A strict-correlation bound on the ground state of four electrons hopping on 8 sites of a square lattice

A finite lattice model has four spin-polarized electrons, at most one per site. The sites are A (1,0), B (1,1), C (0,2), D (1,2), E (2,2), F (3,2), G (0,3), H (1,3):

    A
    B
  C D E F
  G H

The Coulomb pair energy 100/r is rounded to w = 100, 71, 50, 45, 35, 33, 32 at squared distances r² = 1, 2, 4, 5, 8, 9, 10. With n_i counting the particles on site i, the Hamiltonian is Ĥ = T + W, where W is the total repulsion and T hops with amplitude −t = −30 along the bonds AB, BD, CD, CG, DE, DH, EF, GH. E₀ is its lowest eigenvalue.

Bounds are rounded outwards (lower ones down, upper ones up). Gaps come from the printed numbers.

The pair energies are
    B  C   D   E   F   G   H
A 100 45  50  45  35  32  33
B     71 100  71  45  45  50
C        100  50  33 100  71
D            100  50  71 100
E                100  45  71
F                     32  45
G                        100

Upper bounds. Without hopping, the best configuration (list of occupied sites) is ACFH, with repulsion 45 + 35 + 33 + 33 + 71 + 45 = 262, so E₀ ≤ 262. A trial vector from diagonalizing 70 states gives E₀ ≤ 177.95, with ⟨n⟩ = A 0.90, B 0.22, C 0.18, D 0.59, E 0.22, F 0.90, G 0.81, H 0.18. Gaps are relative to the 84.05 that hopping gains.

Lower bounds. For any potential u, Ĥ = (T + Σ u_i n_i) + (W − Σ u_i n_i). The first part describes free fermions, and is at least the sum of its lowest filled levels, which are rounded down here. The second is classical, and is at least its minimum over the 70 configurations.
1. Take u = 0. The filled levels sum to −70.75 − 35.99 − 30.00 + 0.00 = −136.74. The classical minimum is 262, at ACFH. So E₀ ≥ 125.26 (gap 63%).
2. Take the mean field of the trial occupations, Σ_{j≠i} w_ij ⟨n_j⟩, rounded and shifted: u = (0, 130, 117, 95, 130, 0, 22, 117). The filled levels sum to −7.90 − 6.59 + 2.80 + 57.95 = 46.26. The classical minimum is 384 − 494 = −110, at BCEH. So E₀ ≥ −63.74 (gap 288%).
3. Maximize over u, which is Kohn–Sham theory with the strictly correlated functional, and round: u = (0, 53, 15.5, 38, 53, 0, 1, 15.5). The filled levels sum to −48.57 − 18.02 − 13.53 + 11.90 = −68.22. The classical minimum is 338 − 107 = 231, at ABEG (tied with ACEH, ACFH, ADFG, BCFH and BEFG). So E₀ ≥ 162.78 (gap 18%).

Before u is rounded, mixtures of the free ground states and of the classical minima share one density, A 0.86, B 0.24, C 0.24, D 0.57, E 0.24, F 0.86, G 0.76, H 0.24 (uncertified; rounding makes them total 4.01). The determinant of the filled levels is itself a trial state, with energy at most 180.6. The gap of 15.17 has two sources: the trial vector lies 2.22 above step 3's sum of levels and 12.95 above its classical minimum. Eight of the vector's likeliest configurations are
configuration | repulsion W | Σu | W − Σu above its minimum | probability
ADFG | 50 + 35 + 32 + 50 + 71 + 32 = 270 | 39 | 0 | 0.378
ABFG | 100 + 35 + 32 + 45 + 45 + 32 = 289 | 54 | 4 | 0.069
AEFG | 45 + 35 + 32 + 100 + 45 + 32 = 289 | 54 | 4 | 0.069
ACFG | 45 + 35 + 32 + 33 + 100 + 32 = 277 | 16.5 | 29.5 | 0.063
AFGH | 35 + 32 + 33 + 32 + 45 + 100 = 277 | 16.5 | 29.5 | 0.063
ACDF | 45 + 50 + 35 + 100 + 33 + 50 = 313 | 53.5 | 28.5 | 0.049
ADFH | 50 + 35 + 33 + 50 + 100 + 45 = 313 | 53.5 | 28.5 | 0.049
ADEG | 50 + 45 + 32 + 100 + 71 + 45 = 343 | 92 | 20 | 0.043

Changing the hopping, with u optimized anew and each gap relative to that hopping's gain:
t | E₀ ≥, with u = 0 | E₀ ≥, best u | E₀ ≤ | gap
2 | 252.8 | 259.32 | 261.19 | 231%
5 | 239.2 | 252.49 | 257.44 | 109%
20 | 170.8 | 202.74 | 215.89 | 29%
30 | 125.2 | 162.78 | 177.95 | 18%
50 | 34.1 | 78.14 | 95.64 | 11%
200 | −649.6 | −590.67 | −573.22 | 2.1%